³⁶Cl in the s1/2–d3/2 shell model with a contact force, spin 2

³⁶Cl is modelled as three protons and five neutrons outside an inert ²⁸Si core, in the finite basis of the orbits 1s1/2 and 0d3/2 at ε = 0 and 1.3 MeV. They interact only through the contact force −C b³ δ(r₁ − r₂), for oscillator orbitals of length b, with C = 80 MeV. Bound E, the lowest of the 9 levels with spin I = 2.

Bounds are rounded outwards (lower ones down, upper ones up). Gaps come from the printed numbers.

Diagonal elements of the interaction V, in MeV:
s1/2–s1/2, J = 0, 1: −3.25, −3.25
s1/2–d3/2, J = 1, 2: −1.59, −0.95 (T = 0) and 0, −0.63 (T = 1)
d3/2–d3/2, J = 0…3: −2.67, −1.60, −0.53, −1.60
Between J = 0 pairs in s1/2, d3/2, V ≈ [−3.25, −1.12; −1.12, −2.67].

Average over all determinants of protons (s1/2)² (d3/2)¹, neutrons (s1/2)² (d3/2)³. Pair counts times means of the unrounded V, isospin 0 then 1, are 3·(−3.254) + 3·(−3.254) for s1/2–s1/2, 4·(−1.191) + 12·(−0.397) for s1/2–d3/2 and 1.875·(−1.600) + 4.125·(−0.889) for d3/2–d3/2. With Σε = 5.2, this centroid, taken without regard to spin, is −30.52.

H is the sum over 28 pairs of V + (ε₁ + ε₂)/7, whose lowest eigenvalues, with their (J, T), are at least −3.996 (0, 1), −3.397 (1, 0), −2.116 (1, 0), −1.555 (0, 1) and −1.229 (3, 0). So E ≥ 28·(−3.996) ≥ −111.89. By Yang's bound one pair state holds at most 8·6/(2·12) = 2 pairs, so filling the multiplets gives E ≥ 6·(−3.996) + 6·(−3.397) + 6·(−2.116) + 6·(−1.555) + 4·(−1.229) ≥ −71.30.

Minimizing ⟨H⟩ over two-body density matrices that obey necessary conditions gives a lower bound. Coupled to good angular momentum, the matrix has 15 entries, with ⟨I²⟩ = 6 (which fixes the spin only on average) and ⟨T²⟩ ≥ 2. D, Q and G require ⟨O†O⟩ ≥ 0 for O = aa, a†a† and a†a, and T1 and T2 require ⟨O†O + OO†⟩ ≥ 0 for a†a†a† and a†a†a, in blocks labelled by the rank and isospin of O. Where a row's optimum clearly violates a block not yet imposed, one is named. The last row gives up isospin averaging, to fix exactly Z = 3 valence protons.
conditions | blocks, largest size | E ≥ | gap | violated eigenvalue | time
D | 6, 3 | −88.147 | 1374% | G(1, 0): −6.9 | 20 ms
DQ | 12, 3 | −35.064 | 86% | G(1, 0): −0.20 | 20 ms
DG | 14, 4 | −33.899 | 57% | Q(1, 0): −0.098 | 30 ms
DQG | 20, 4 | −33.411 | 46% | T2(3/2, 1/2): −0.16 | 30 ms
+T1 | 27, 5 | −32.645 | 27% | T2(3/2, 1/2): −0.037 | 40 ms
+T2 | 36, 17 | −32.321 | 19% | – | 0.1 s
+sharp Z | 40, 33 | −31.558 | 0.56% | – | 0.2 s
From above, diagonalization (15 states, 10 ms) gives −31.535. So −31.558 ≤ E ≤ −31.535 MeV, with the lower bound from the +sharp Z row, whose own certificate isn't printed. Gaps to that upper bound are shares of 4.12 MeV, the depth of V's lowest eigenvalue.

In the trial state, the DQG certificate's squares make up its gap of 1.876 MeV (G 79%, Q 21%). Of its 8 G blocks, these matter most. Listed, from unrounded values, are the lowest eigenvalue at the DQ optimum, the MeV lost if the block is dropped, its squares' value in the trial state, and the main transitions in its leading square.
block | eigenvalue | loss | value | transitions
(3, 0) | −0.08 | 0.40 | 1.19 | 100% d3/2→d3/2
(1, 0) | −0.20 | 0.35 | 0.17 | 76% d3/2→s1/2, 18% s1/2→s1/2
(2, 0) | −0.14 | 0.10 | 0.13 | 93% d3/2→s1/2, 7% s1/2→d3/2

The orbits' occupations (uncertified), and the number of pairs in the fullest J = 0 isotriplet:
optimum | s1/2 | d3/2 | pairs
DQ | 3.52 | 4.48 | 3.69
DQG | 3.87 | 4.13 | 2.99
+T1 | 3.78 | 4.22 | 2.93
+T2 | 3.93 | 4.07 | 2.95
diagonalization | 3.97 | 4.03 | 2.96

With ⟨H⟩ ≤ −31.53 added, the last rung proves that the lowest state has, on average, 3.93 to 3.99 nucleons in s1/2 and 4.01 to 4.07 in d3/2.